Bounds on the spread of a 6π hole in IBr

IBr has a bond of 2.50 Å, with z pointing from I to Br. Ĥ is the Coulomb Hamiltonian of 10 electrons (50 more are frozen) in 8 orbitals: 12σ² 6π⁴ 7π⁴ of Hartree–Fock (RHF) in def2-TZVP (whose core potential replaces a further 28 electrons, not counted in the labels), and the span of their 3 most occupied MP2 natural virtuals. Its rounded integrals define a finite-basis problem, not the continuum one. Energies are in eV, with totals counted from E(RHF) = −2869.082 Eh. The Fock levels are 12σ −13.56, 6π −12.85, 7π −10.33, 13σ 1.29 and 8π 11.23. Percentages are uncertified weights of vectors in excitations i → a of the RHF determinant (only the largest are listed).

ψ is the lowest of 326 ¹A₁ states (in C₂v). An electron is suddenly removed from 6π. Bound the probability F(t) that the ion is left less than t above ψ, from k Lanczos steps on the normalized hole state. Their diagonal and off-diagonal elements a_k and b_k are fixed by its first 2k energy moments (ψ comes from an untimed, verified diagonalization). Bounds are rounded outwards. Widths are taken from the printed bounds; other table entries, intermediate steps and diagnostics use unrounded values.

The 6π spin orbital has occupation 0.9974, and its hole spreads over 602 ²B₂ states with mean a₁ = 12.928, against Koopmans' 12.85. The variance, b₁² = 3.155², is 44% 12σ 7π → 13σ, 20% 7π² → 8π and 17% 12σ 6π → 13σ. By Cantelli, F(9) ≤ 3.155²/(3.155² + 3.928²) ≈ 0.393 and F(21) ≥ 8.072²/(3.155² + 8.072²) ≈ 0.867.

With a₂ = 25.712 and b₂ = 5.912, the orthonormal polynomials at t = 15 are p₁ = 2.072/3.155 = 0.6567 and p₂ = (−10.712×0.6567 − 3.155)/5.912 = −1.7235. So a line at 15 can hold at most 1/(1 + 0.6567² + 1.7235²) ≈ 0.228. It does so when the Lanczos matrix is extended to 3×3 with the diagonal element 15 − 5.912×0.6567/(−1.7235) ≈ 17.3, which gives the rounded weights 0.7436 at 11.7, 0.2272 at 15 and 0.0292 at 29.2. By the Chebyshev–Markov–Stieltjes inequalities, its weight below t, without and with that line, encloses the true one: F(15) is in [0.743, 0.971]. No gap is needed.

The chain goes on with (a, b) = (37.1, 11.1), (38.1, 15.0), …, and 32 steps take 5 ms. The table bounds F(t), and its last row the most that any cell of a fine partition of the energy axis can hold:
t | k = 1 | k = 2 | k = 4 | k = 8 | k = 16 | k = 32
9 | [0, 0.393] | [0, 0.088] | [0, 0.006] | [0, 0.001] | [0, 0.001] | [0, 0.001]
11 | [0, 0.729] | [0, 0.427] | [0, 0.069] | [0, 0.005] | [0, 0.001] | [0, 0.001]
12 | [0, 0.921] | [0, 0.903] | [0, 0.848] | [0, 0.560] | [0, 0.041] | [0, 0.001]
13 | [0, 1] | [0.219, 0.966] | [0.762, 0.938] | [0.904, 0.927] | [0.923, 0.925] | [0.924, 0.925]
14 | [0.103, 1] | [0.579, 0.969] | [0.877, 0.940] | [0.917, 0.928] | [0.924, 0.925] | [0.924, 0.925]
15 | [0.301, 1] | [0.743, 0.971] | [0.902, 0.941] | [0.920, 0.930] | [0.924, 0.925] | [0.924, 0.925]
17 | [0.624, 1] | [0.858, 0.976] | [0.917, 0.947] | [0.922, 0.937] | [0.924, 0.929] | [0.924, 0.927]
21 | [0.867, 1] | [0.917, 0.988] | [0.926, 0.976] | [0.929, 0.971] | [0.941, 0.965] | [0.954, 0.961]
any one line | ≤ 1 | ≤ 0.96 | ≤ 0.94 | ≤ 0.93 | ≤ 0.93 | ≤ 0.93

Diagonalization (uncertified) finds the main lines 0.92 at 12.08 (90% 6π hole), 0.0050 at 19.79 (72% 12σ 6π → 13σ), 0.020 at 20.03 (37% 12σ 7π → 13σ) and 0.025 at 25.86 (60% 7π² → 8π). By k = 32, at least 7% of the 6π hole is provably outside its strongest line.

For each hole, the same bounds on F at a window's two ends bound the weight in it:
hole | occupation | a₁ | b₁ | k | heaviest Ritz line | window | weight in it
12σ | 0.975 | 14.12 | 1.26 | 32 | 0.942 at 13.93 | 12 to 16 | [0.974, 0.975]
6π | 0.997 | 12.93 | 3.16 | 32 | 0.924 at 12.08 | 10 to 14 | [0.923, 0.925]
7π | 0.995 | 10.42 | 3.08 | 32 | 0.966 at 9.87 | 8 to 12 | [0.965, 0.966]